Order of two Bloch levels at Γ in a simple cubic lattice with space group P4₂32

A particle in the infinite continuum has H = −∇² + V, with

V = −1.5 C₁ − 0.2 C₂ + 0.5 C₃
C₁ = sin x sin y sin z
C₂ = cos 2x cos y − cos 2x cos z + cyclic
C₃ = sin 2x sin 2y sin z + cyclic

Lengths are in units of a/2π and energies of (2πħ/a)²/2m, for a cube of side a. Reciprocal vectors G = (h, j, l) have integer entries, and |G|² = h² + j² + l².

At Bloch vector k = (0, 0, 0), sector A is even under (x, y, z) → (−z + π, −y + π, −x + π), and odd under (−x, −y, z). Sector B is even under (z, −x, −y), and odd under (−x + π, −z + π, −y + π). Bound their lowest levels, E_A and E_B, and Δ = E_B − E_A. “+ cyclic” adds the two images, under x → y → z → x, of all the terms before it in its sum.

Bounds are rounded outwards (lower ones down, upper ones up), and each term in a sum's upper bound is rounded up. Percentages and bounds on Δ come from the printed numbers.

Term by term V ≥ −(1.5×1 + 0.2×6 + 0.5×3) = −4.2, and subdividing the cell proves V ≥ v = −1.61.

Sector A has symmetrized waves of kinetic energy 1, 2, 2, …, of which eleven are needed.

function | kinetic energy t | mean square
f₁ = sin y | 1 | 1/2
f₂ = cos x sin y − sin y cos z | 2 | 1/2
f₃ = sin x sin z | 2 | 1/4
f₄ = sin 2x cos y sin z + sin x cos y sin 2z | 6 | 1/4
f₅ = cos 2x sin y cos z − cos x sin y cos 2z | 6 | 1/4
f₆ = sin x cos 2y sin z | 6 | 1/8
f₇ = cos 2x sin 2y − sin 2y cos 2z | 8 | 1/2
f₈ = sin 2x sin 2z | 8 | 1/4
f₉ = cos x sin 3y − sin 3y cos z | 10 | 1/2
f₁₀ = sin 2x cos 2y sin 2z | 12 | 1/8
f₁₁ = sin 2x cos 3y sin z + sin x cos 3y sin 2z | 14 | 1/4

C₁f₁ = (1/2) f₃ − (1/2) f₆
C₂f₁ = (1/2) f₂ − f₅ + (1/2) f₇ − (1/2) f₉
C₃f₁ = (1/2) f₄ + (1/2) f₈ − (1/2) f₁₀ − (1/2) f₁₁
Vf₁ = −0.1 f₂ − 0.75 f₃ + 0.25 f₄ + 0.2 f₅ + 0.75 f₆ − 0.1 f₇ + 0.25 f₈ + 0.1 f₉ − 0.25 f₁₀ − 0.25 f₁₁

So f₁ has energy θ = 1, and squared couplings (after normalization) w₂ = 0.1² = 0.01, w₃ = 0.75²/2 = 0.28125, w₄ = 0.25²/2 = 0.03125, w₅ = 0.2²/2 = 0.02, w₆ = 0.75²/4 = 0.140625, w₇ = 0.1² = 0.01, w₈ = 0.25²/2 = 0.03125, w₉ = 0.1² = 0.01, w₁₀ = 0.25²/4 = 0.015625 and w₁₁ = 0.25²/2 = 0.03125. Orthogonal to f₁, H ≥ t + v ≥ 2 − 1.61 = 0.39. By the Schur complement, any E below 0.39 with Σ w/(t + v − E) ≤ θ − E is a lower bound. At E = 0.05 the sum is 0.29125/0.34 + 0.191875/4.34 + 0.04125/6.34 + 0.01/8.34 + 0.015625/10.34 + 0.03125/12.34 ≤ 0.857 + 0.045 + 0.007 + 0.002 + 0.002 + 0.003 = 0.916, and θ − E = 0.95, so E_A ≥ 0.05. Temple's inequality gives nothing from f₁, since 0.39, the bound on the sector's second level, doesn't exceed θ. V averages 0 in f₃, so f₁ + u f₃ has energy (1 − 0.75 u + u²)/(1 + 0.5 u²), and u = 0.61 gives E_A ≤ 0.78.

Sector B starts at t = 1, 3, 5, …, of which five are needed.

function | t | mean square
g₁ = cos x + cos y + cos z | 1 | 3/2
g₂ = sin 2x sin y sin z + cyclic | 6 | 3/8
g₃ = cos 3x cos y − cos 3x cos z + cyclic | 10 | 3/2
g₄ = sin 2x sin 2y sin 2z | 12 | 1/8
g₅ = sin 3x sin 2y sin z + sin 3x sin y sin 2z + cyclic | 14 | 3/4

C₁g₁ = (1/2) g₂
C₂g₁ = (1/2) g₃
C₃g₁ = g₂ + (3/2) g₄ + (1/2) g₅
Vg₁ = −0.25 g₂ − 0.1 g₃ + 0.75 g₄ + 0.25 g₅

Here θ = 1, and w₂ = 0.25²/4 = 0.015625, w₃ = 0.1² = 0.01, w₄ = 0.75²/12 = 0.046875 and w₅ = 0.25²/2 = 0.03125. E must stay below 3 − 1.61 = 1.39. At E = 0.986 the sum is 0.015625/3.404 + 0.01/7.404 + 0.046875/9.404 + 0.03125/11.404 ≤ 0.0046 + 0.0014 + 0.0050 + 0.0028 = 0.0138, and θ − E = 0.014, so E_B ≥ 0.986. Temple's inequality, with variance Σw = 0.10375, gives 1 − 0.10375/0.39 ≥ 0.733. V averages 0 in g₄, so g₁ + u g₄ has energy (1 + 0.125 u + u²)/(1 + (1/12) u²), and u = −0.068 gives E_B ≤ 0.996.

So far 0.206 ≤ Δ ≤ 0.946, which already puts A lower. Now let P project on a sector's n functions of least kinetic energy, listed above or not. Ritz's upper bound ignores the rest. Schur's lower bound keeps the couplings to them, but lowers V to −1.61 among them. Aronszajn's lowers W = V + 1.61 ≥ 0 to WP(PWP)⁻¹PW, and also bounds the second level, which Temple's inequality needs.

sector | n | Ritz (upper) | Schur | Aronszajn | Temple | (upper − best lower)/splitting | time
A | 1 | 1.00 | 0.06 | 0.19 | no bound | 286% | 4 ms
A | 3 | 0.765 | 0.685 | 0.691 | 0.217 | 26% | 4 ms
A | 7 | 0.753 | 0.689 | 0.694 | 0.482 | 21% | 5 ms
A | 16 | 0.7119 | 0.7050 | 0.7051 | 0.6491 | 2.4% | 6 ms
A | 38 | 0.70605 | 0.70585 | 0.70585 | 0.70309 | 0.071% | 10 ms
A | 87 | 0.7058732 | 0.7058714 | 0.7058714 | 0.7058256 | 0.00064% | 27 ms
B | 1 | 1.000 | 0.986 | 0.986 | 0.733 | 4.9% | 3 ms
B | 3 | 1.000 | 0.986 | 0.986 | 0.947 | 4.9% | 4 ms
B | 7 | 0.9958 | 0.9879 | 0.9880 | 0.9562 | 2.8% | 4 ms
B | 16 | 0.9890277 | 0.9890185 | 0.9890185 | 0.9889236 | 0.0032% | 5 ms
B | 37 | 0.98901967 | 0.98901910 | 0.98901910 | 0.98900919 | 0.00020% | 7 ms

Hence 0.28314590 ≤ Δ ≤ 0.28314827, and A is lower. Among all the levels at this k (uncertified), E_A is shared by bands 2 to 4 and E_B is band 7.

First-order perturbation theory gives Δ = 0, missing the splitting. Second order gives 1 − 0.29125/1 − 0.191875/5 − 0.04125/7 − 0.01/9 − 0.015625/11 − 0.03125/13 ≈ 0.659547 for A, which is provably too low, by about 16% of |Δ|. For B it gives 1 − 0.015625/5 − 0.01/9 − 0.046875/11 − 0.03125/13 ≈ 0.989099, which is provably too high, by about 0.028% of |Δ|.

Against E_A ≈ 0.7059, at n = 7 the Ritz value, 0.7525, is 0.0466 too high and the Schur bound, 0.6898, is 0.0161 too low. The omitted part of the state has mean kinetic energy 6.7 and mean potential −0.2 (uncertified), where the bound assumes −1.61. Giving every omitted function the least of their kinetic energies, 6, makes the Schur bound 0.6730, which multiplies its error by 2.0. Using the floor −4.2 instead makes the Schur bound 0.5821, which multiplies its error by 7.7.